The best shape of cluster for the Kondo–Heisenberg model on the triangular lattice at n = 1

Spin-½ electrons move on an infinite two-dimensional lattice. Each site i also has a localized spin ½, labelled i′. The bond vectors, in the lattice basis, are (1,0), (0,1), (1,1). Each site has six bonds.

  H = Σ_bonds [−t T_ij + J′ S_i′·S_j′] + Σ_sites J_K S_i·S_i′,

with T_ij = Σ_σ (c†_iσ c_jσ + h.c.), n_i = n_i↑ + n_i↓ and S_i the spin at i. Here t = 1, J′ = 1 and J_K = 1.5. There is n = 1 electron per site, and e is the ground-state energy per site.

Which of these clusters of four sites gives the highest lower bound on e? Sites are named by position, so 10 is the site at (1,0).
  (a) 00 01 10 12
  (b) 01 10 11 22
  (c) 00 01 02 11
  (d) 00 01 10 11

Bounds are rounded outwards (lower ones down, upper ones up). Gaps come from the printed numbers.

Averaging a ground state over the lattice's symmetries keeps its energy and gives equivalent terms equal means. So if a cluster operator h has the same total coefficient, for each type of term, as one cell of H − μ Σ n_i, then e − μ = ⟨h⟩, which is at least the lowest level λ of h over all sectors of particle number and Sᶻ. Each bound has its own best μ, and a cluster's means refer to a mixture of the lowest states of h with the right density. A cell has three bonds, so with the sites numbered as listed, equal weights are:
cluster | bonds | shape | weight of a bond | of a site
(a) | 12 13 24 | path | 1 | 1/4
(b) | 13 23 34 | star | 1 | 1/4
(c) | 12 14 23 24 | triangle, one dangling site | 3/4 | 1/4
(d) | 12 13 14 24 34 | two triangles | 3/5 | 1/4

Upper bounds come from trial states. Uncorrelated sites, filled at random so as to minimize just the on-site terms, have energy −1.125. A Fermi sea among frozen local spins (hardly any net spin) gives e ≤ −2.3810. Separate strips holding 11/15 of the bonds, in matrix-product states of bond dimension 120, give e ≤ −2.2386. A gap is the distance from a lower bound to −2.3810, relative to the energy −1.125 + 2.3810 = 1.2560 gained over the uncorrelated sites.

Each bound is at its best μ. N lists the particle numbers in one optimal mixture, with uncertified probabilities.
cluster | equal weights | optimized weights | gap | N | seconds
(a) | −6.1259 | −5.7756 | 270% | 4 | 0.2
(b) | −5.1043 | −4.7636 | 190% | 2 (0.06), 3 (0.21), 4 (0.46), 5 (0.21), 6 (0.06) | 0.2
(c) | −4.8865 | −4.0074 | 129% | 3 (0.26), 4 (0.48), 5 (0.26) | 0.4
(d) | −4.1457 | −3.5865 | 96% | 3 (0.01), 4 (0.98), 5 (0.01) | 0.3

Cluster (d) is best either way. Here a cluster with more bonds always gives the better optimized bound. Reweighting helps (c) most, by 0.8791.

The weights of (a), at μ = 0, round to
  h = −1.5 T_12 − 1.5(T_13 + T_24)/2 + 1.38(S_1·S_1′ + S_2·S_2′)/2 + 0.12(S_3·S_3′ + S_4·S_4′)/2 + 1.5 S_1′·S_2′ + 1.5(S_1′·S_3′ + S_2′·S_4′)/2.
With 0, 1, 2, … electrons the lowest levels are about −1.50, −3.34, −5.15, −5.46, −5.776, −5.46, −5.15, −3.34, −1.50. The proved minimum gives e ≥ −5.7756.

The weights of (c), at μ = 1.71, round to
  h = −2(T_12 + T_24)/2 − 0.64 T_14 − 0.36 T_23 + 0.13(S_1·S_1′ + S_4·S_4′)/2 + 1.33 S_2·S_2′ + 0.04 S_3·S_3′ + 2.02(S_1′·S_2′ + S_2′·S_4′)/2 + 0.8 S_1′·S_4′ + 0.18 S_2′·S_3′ − 1.23(n_1 + n_4)/2 − 0.59 n_2 + 0.11 n_3.
The levels are about −0.83, −3.48, −5.67, −5.720, −5.716, −5.717, −5.66, −5.33, −4.25. The proved minimum gives e ≥ −5.7202 + 1.71 = −4.0102. A separate certificate, not shown, has less rounded coefficients, and its own minimum over all particle numbers gives −4.0074.

For (d), at μ = 1.23, h is the sum over rows of the coefficient times the average of the operators.
operators | equal share | mean at equal shares (uncertified) | optimized coefficient, rounded
T_ij, total −3:
  T_12, T_13, T_24, T_34 | 4/5 | 0.96 | −2.4
  T_14 | 1/5 | 1.24 | −0.6
S_i·S_i′, total 1.5:
  S_1·S_1′, S_4·S_4′ | 1/2 | −0.03 | 1.47
  S_2·S_2′, S_3·S_3′ | 1/2 | −0.03 | 0.03
S_i′·S_j′, total 3:
  S_1′·S_2′, S_1′·S_3′, S_2′·S_4′, S_3′·S_4′ | 4/5 | −0.50 | 1.88
  S_1′·S_4′ | 1/5 | 0.25 | 1.12
n_i, total −1.23:
  n_1, n_4 | 1/2 | 0.62 | −1.21
  n_2, n_3 | 1/2 | 1.38 | −0.02
The levels are about −0.84, −2.83, −4.799, −4.817, −4.819, −4.819, −4.815, −4.07, −3.30. The proved minimum gives e ≥ −4.8192 + 1.23 = −3.5892. A separate certificate with less rounded coefficients gives −3.5865. Equal weights let ⟨n_2⟩ exceed ⟨n_1⟩ by 0.76, and the optimum brings both to about 1.00.

The gap 1.2055 of (d) splits among the terms of H by the difference of their uncertified means:
term | coefficient per site | mean in the bound | in the best trial state | part of the gap
T_ij | −3 | 0.8705 | 0.6490 | 0.665
S_i·S_i′ | 1.5 | −0.2119 | −0.0395 | 0.259
S_i′·S_j′ | 3 | −0.2191 | −0.1250 | 0.282

Two shapes can share H, each adding its own λ. Pairing (d) with (a), (b) or (c) gains nothing at this precision.

Result: −3.5865 ≤ e ≤ −2.3810, a gap of 96%. The lower bound comes from the separate certificate for cluster (d).

With J_K and J′ tripled, the optimized bounds become (a) −8.9598, (b) −7.5619, (c) −6.2821 and (d) −5.7949, so the lead is unchanged.